Order of two Bloch levels at Γ in a face-centred cubic lattice with space group F4̄3m

A particle in the infinite continuum has H = −∇² + V, with

V = −2 C₁ − C₂
C₁ = cos x cos y cos z
C₂ = sin x sin y sin z

Lengths are in units of a/2π and energies of (2πħ/a)²/2m, for a cube of side a. Reciprocal vectors G = (h, j, l) have integer entries that are all even or all odd, and |G|² = h² + j² + l².

At Bloch vector k = (0, 0, 0), sector A is even under (x, y, z) → (−y, −x, z), (−z, y, −x) and (z, y, x). Sector B is odd under (−y, −x, z) and (y, −x, −z). Bound their lowest levels, E_A and E_B, and Δ = E_B − E_A. “+ cyclic” adds the two images, under x → y → z → x, of all the terms before it in its sum.

Bounds are rounded outwards (lower ones down, upper ones up). Percentages and bounds on Δ come from the printed numbers.

Term by term V ≥ −(2×1 + 1×1) = −3, and subdividing the cell proves V ≥ v = −2.01.

Sector A has symmetrized waves of kinetic energy 0, 3, 3, …, of which seven are needed.

function | kinetic energy t | mean square
f₁ = 1 | 0 | 1
f₂ = cos x cos y cos z | 3 | 1/8
f₃ = sin x sin y sin z | 3 | 1/8
f₄ = cos 2x + cos 2y + cos 2z | 4 | 3/2
f₅ = cos(2x + 2y) + cos(2x − 2y) + cyclic | 8 | 3
f₆ = cos 2x cos 2y cos 2z | 12 | 1/8
f₇ = sin 2x sin 2y sin 2z | 12 | 1/8

C₁f₁ = f₂
C₂f₁ = f₃
Vf₁ = −2 f₂ − f₃
C₁f₂ = (1/8) f₁ + (1/8) f₄ + (1/16) f₅ + (1/8) f₆
C₂f₂ = (1/8) f₇
Vf₂ = −0.25 f₁ − 0.25 f₄ − 0.125 f₅ − 0.25 f₆ − 0.125 f₇

So f₁ has energy θ = 0, and squared couplings (after normalization) w₂ = 2²/8 = 0.5 and w₃ = 1²/8 = 0.125. Orthogonal to f₁ and f₂, H ≥ t + v ≥ 3 − 2.01 = 0.99. So E = −0.273 is a lower bound if the Schur complement of H − E on f₁ and f₂ is nonnegative. Each other function lowers that by at most the product of its couplings over t + v − E, which leaves [[a, b], [b, c]], with
a = 0.273 − 0.125/1.263 ≥ 0.174
c = 0.409125 − 0.09375/2.263 − 0.046875/6.263 − (5/512)/10.263 ≥ 0.3592
b = −0.25
As a > 0 and ac ≥ b², E_A ≥ −0.273. From above, f₁ + u f₂ has energy (−0.5 u + 0.375 u²)/(1 + 0.125 u²), and u = 0.63 gives E_A ≤ −0.158.

Sector B starts at t = 4, 8, 11, …, of which nine are needed.

function | t | mean square
g₁ = cos 2x − cos 2y | 4 | 1
g₂ = cos 2x cos 2z − cos 2y cos 2z | 8 | 1/2
g₃ = cos 3x cos y cos z − cos x cos 3y cos z | 11 | 1/4
g₄ = sin 3x sin y sin z − sin x sin 3y sin z | 11 | 1/4
g₅ = cos 4x − cos 4y | 16 | 1
g₆ = cos 4x cos 2y − cos 2x cos 4y | 20 | 1/2
g₇ = cos 4x cos 2z − cos 4y cos 2z | 20 | 1/2
g₈ = cos 4x cos 2y cos 2z − cos 2x cos 4y cos 2z | 24 | 1/4
g₉ = sin 4x sin 2y sin 2z − sin 2x sin 4y sin 2z | 24 | 1/4

C₁g₁ = (1/2) g₃
C₂g₁ = (1/2) g₄
Vg₁ = −g₃ − 0.5 g₄
C₁g₃ = (1/8) g₁ + (1/8) g₂ + (1/8) g₅ + (1/8) g₆ + (1/8) g₇ + (1/8) g₈
C₂g₃ = (1/8) g₉
Vg₃ = −0.25 g₁ − 0.25 g₂ − 0.25 g₅ − 0.25 g₆ − 0.25 g₇ − 0.25 g₈ − 0.125 g₉

Here θ = 4, and w₃ = 1²/4 = 0.25 and w₄ = 0.5²/4 = 0.0625. Keeping g₁ and g₃, with E = 3.9515 below 8 − 2.01:
a = 0.0485 − 0.0625/5.0385 ≥ 0.03609
c = 1.762125 − 0.03125/2.0385 − 0.0625/10.0385 − 0.0625/14.0385 − (5/256)/18.0385 ≥ 1.73503
b = −0.25
As a > 0 and ac ≥ b², E_B ≥ 3.9515. From above, g₁ + u g₃ has energy (4 − 0.5 u + 2.75 u²)/(1 + 0.25 u²), and u = 0.14 gives E_B ≤ 3.9645.

So far 4.1095 ≤ Δ ≤ 4.2375, which already puts A lower. Now let P project on a sector's n functions of least kinetic energy, listed above or not. Ritz's upper bound ignores the rest. Schur's lower bound keeps the couplings to them, but lowers V to −2.01 among them. Aronszajn's lowers W = V + 2.01 ≥ 0 to WP(PWP)⁻¹PW, and also bounds the second level, which Temple's inequality needs.

sector | n | Ritz (upper) | Schur | Aronszajn | Temple | (upper − best lower)/splitting | time
A | 1 | 0.00 | −0.44 | −0.38 | −0.64 | 9.1% | 3 ms
A | 3 | −0.195 | −0.212 | −0.208 | −0.222 | 0.31% | 3 ms
A | 7 | −0.20415 | −0.20465 | −0.20464 | −0.20606 | 0.012% | 3 ms
A | 19 | −0.20456531 | −0.20456533 | −0.20456533 | −0.20456536 | 4.8×10⁻⁷% | 4 ms
B | 1 | 4.000 | 3.938 | 3.939 | 3.842 | 1.5% | 4 ms
B | 4 | 3.95556 | 3.95531 | 3.95531 | 3.95475 | 0.0060% | 4 ms
B | 10 | 3.955369 | 3.955340 | 3.955340 | 3.955241 | 0.00070% | 4 ms

Hence 4.15990531 ≤ Δ ≤ 4.15993433, and A is lower. Among all the levels at this k (uncertified), E_A is band 1 and E_B is shared by bands 10 and 11.

First-order perturbation theory gives Δ = 4. Second order gives 0 − 0.625/3 ≈ −0.208333 for A, which is provably too low, by about 0.091% of |Δ|. For B it gives 4 − 0.3125/7 ≈ 3.955357, which is inside the certified interval.

Against E_A ≈ −0.2045653, at n = 7 the Ritz value, −0.2041525, is 0.0004128 too high and the Schur bound, −0.2046432, is 0.0000779 too low. The omitted part of the state has mean kinetic energy 12.1 and mean potential −0.1 (uncertified), where the bound assumes −2.01. Giving every omitted function the least of their kinetic energies, 12, makes the Schur bound −0.2046462, which changes its error by under 5%. Using the floor −3 instead makes the Schur bound −0.2046960, which multiplies its error by 1.7.